An electron in a layer with image forces and an electric field: hypervirial bounds

In effective atomic units, H = −½ d²/dz² + 0.25/z + z acts in the 1D continuum region 0 < z < 3, with ψ = 0 on both walls. The 1/z term is the repulsion from an image charge. The electric force is 1, towards the left wall. Use moments of the density to locate E, the lowest level, and its force on the wall at z = R = 3, meaning −∂E/∂R at fixed potential.

Bounds, including intermediate ones, are rounded outwards (lower ones down, upper ones up), and the e at which the search starts is rounded down. Gaps come from the printed numbers.

With z = 3x and e = 18E, u = ψ obeys −u″ + Qu = eu, where Q = (3/2)/x + 54x. Let ∫u² dx = 1 and w = u′(1)². For g(0) = 0, the commutator with g∂ + ∂g gives ⟨Dg⟩ = g(1)w, where Dg = ½g‴ + 2(e − Q)g′ − Q′g. So
  g = x: w = 2e − (3/2)⟨1/x⟩ − 162⟨x⟩
  g = x²: w = 4e⟨x⟩ − 9/2 − 270⟨x²⟩
  g = x³: w = 6e⟨x²⟩ + 3 − (15/2)⟨x⟩ − 378⟨x³⟩
  g = x⁴: w = 8e⟨x³⟩ + 12⟨x⟩ − (21/2)⟨x²⟩ − 486⟨x⁴⟩
  g = x⁵: w = 10e⟨x⁴⟩ + 30⟨x²⟩ − (27/2)⟨x³⟩ − 594⟨x⁵⟩
  g = x⁶: w = 12e⟨x⁵⟩ + 60⟨x³⟩ − (33/2)⟨x⁴⟩ − 702⟨x⁶⟩
  g = x⁷: w = 14e⟨x⁶⟩ + 105⟨x⁴⟩ − (39/2)⟨x⁵⟩ − 810⟨x⁷⟩
  g = x⁸: w = 16e⟨x⁷⟩ + 168⟨x⁵⟩ − (45/2)⟨x⁶⟩ − 918⟨x⁸⟩
If Dg > 0 inside and g(1) ≤ 0, the two sides have opposite signs, so no level has that e. Dg is linear in e, so checking two energies excludes all between. The windows below are placed knowing the levels, from local-energy bounds.

Since 0.25/z + z ≥ 1, and the lowest level without it is at least 0.5483, E ≥ 1.548. The search therefore starts at e = 27.

g = −17x² + 29x³ + 23x⁴ − 80x⁵ + 44x⁶ has g(1) = −1 and
  x·Dg = e(−68x² + 174x³ + 184x⁴ − 800x⁵ + 528x⁶) + (327/2)x + (117/2)x² + (3897/2)x³ − 7242x⁴ − 11904x⁵ + 47520x⁶ − 30888x⁷.
At e = 27 that is (327/2)x − (3555/2)x² + (13293/2)x³ − 2274x⁴ − 33504x⁵ + 61776x⁶ − 30888x⁷, which stays above 5x on 0 < x < 1, coming closest near x = 0.52.
At e = 30 that is (327/2)x − (3963/2)x² + (14337/2)x³ − 1722x⁴ − 35904x⁵ + 63360x⁶ − 30888x⁷, which stays above 0.94x on 0 < x < 1, coming closest near x = 0.21.
This excludes 27 ≤ e ≤ 30.

g = −6x² − 7x³ + 89x⁴ − 180x⁵ + 149x⁶ − 46x⁷ has g(1) = −1 and
  x·Dg = e(−24x² − 42x³ + 712x⁴ − 1800x⁵ + 1788x⁶ − 644x⁷) + 6x + (2241/2)x² − (9429/2)x³ + 14016x⁴ − (101085/2)x⁵ + 107817x⁶ − 104598x⁷ + 37260x⁸.
At e = 30 that is 6x + (801/2)x² − (11949/2)x³ + 35376x⁴ − (209085/2)x⁵ + 161457x⁶ − 123918x⁷ + 37260x⁸, which stays above 0.94x on 0 < x < 1, coming closest near x = 0.52.
At e = 32 that is 6x + (705/2)x² − (12117/2)x³ + 36800x⁴ − (216285/2)x⁵ + 165033x⁶ − 125206x⁷ + 37260x⁸, which stays above 0.61x on 0 < x < 1, coming closest near x = 0.22.
This excludes 30 ≤ e ≤ 32.

g = −x − 37x² + 193x³ − 90x⁴ − 838x⁵ + 1720x⁶ − 1306x⁷ + 359x⁸ has g(1) = 0 and
  x·Dg = e(−2x − 148x² + 1158x³ − 720x⁴ − 8380x⁵ + 20640x⁶ − 18284x⁷ + 5744x⁸) + 3/2 + (1491/2)x − (4731/2)x² − 14205x³ + 41559x⁴ − 121770x⁵ + 583551x⁶ − (2431035/2)x⁷ + 1057860x⁸ − 329562x⁹.
At e = 47 that is 3/2 + (1303/2)x − (18643/2)x² + 40221x³ + 7719x⁴ − 515630x⁵ + 1553631x⁶ − (4149731/2)x⁷ + 1327828x⁸ − 329562x⁹, which stays above 1.4 on 0 < x < 1, coming closest near x = 0.
At e = 54 that is 3/2 + (1275/2)x − (20715/2)x² + 48327x³ + 2679x⁴ − 574290x⁵ + 1698111x⁶ − (4405707/2)x⁷ + 1368036x⁸ − 329562x⁹, which stays above 0.83 on 0 < x < 1, coming closest near x = 0.15.
This excludes 47 ≤ e ≤ 54.

Local-energy bounds show that the lowest level is the only one between e = 32 and 47, with the next Δ ≈ 33.2 higher. For each degree of g, linear programs extend chains of excluded windows inwards from those two values until the steps become small, each aimed part of the way to the known level and checked exactly. On what is left, any g with g(1) = 1 puts w between the extremes of Dg.
degree | new windows | e ≥ | e ≤ | gap/Δ | w ≥ | w ≤ | seconds
4 | 0 | 32 | 47 | 0.45 | 0 | 16 | 0.06
6 | 0 | 32 | 47 | 0.45 | 0 | 13 | 0.09
8 | 11 | 34.2 | 40.1 | 0.18 | 1.6 | 6.6 | 0.3
10 | 13 | 36.8 | 38.7 | 0.057 | 4.0 | 5.5 | 0.4
12 | 11 | 37.72 | 38.60 | 0.027 | 4.74 | 5.38 | 0.4
14 | 16 | 38.03 | 38.58 | 0.017 | 4.96 | 5.37 | 0.7
16 | 11 | 38.20 | 38.57 | 0.011 | 5.08 | 5.36 | 0.7
The best of these give 2.122 ≤ E ≤ 2.143, and the force w/(2R³) = w/54 lies between 0.0940 and 0.0993.

The eigenfunction has e ≈ 38.554, ⟨1/x⟩ ≈ 3.0327, ⟨x⟩ ≈ 0.41488 and ⟨x²⟩ ≈ 0.20049 (uncertified), so the first relation reads w ≈ 77.108 − 4.549 − 67.211 ≈ 5.35.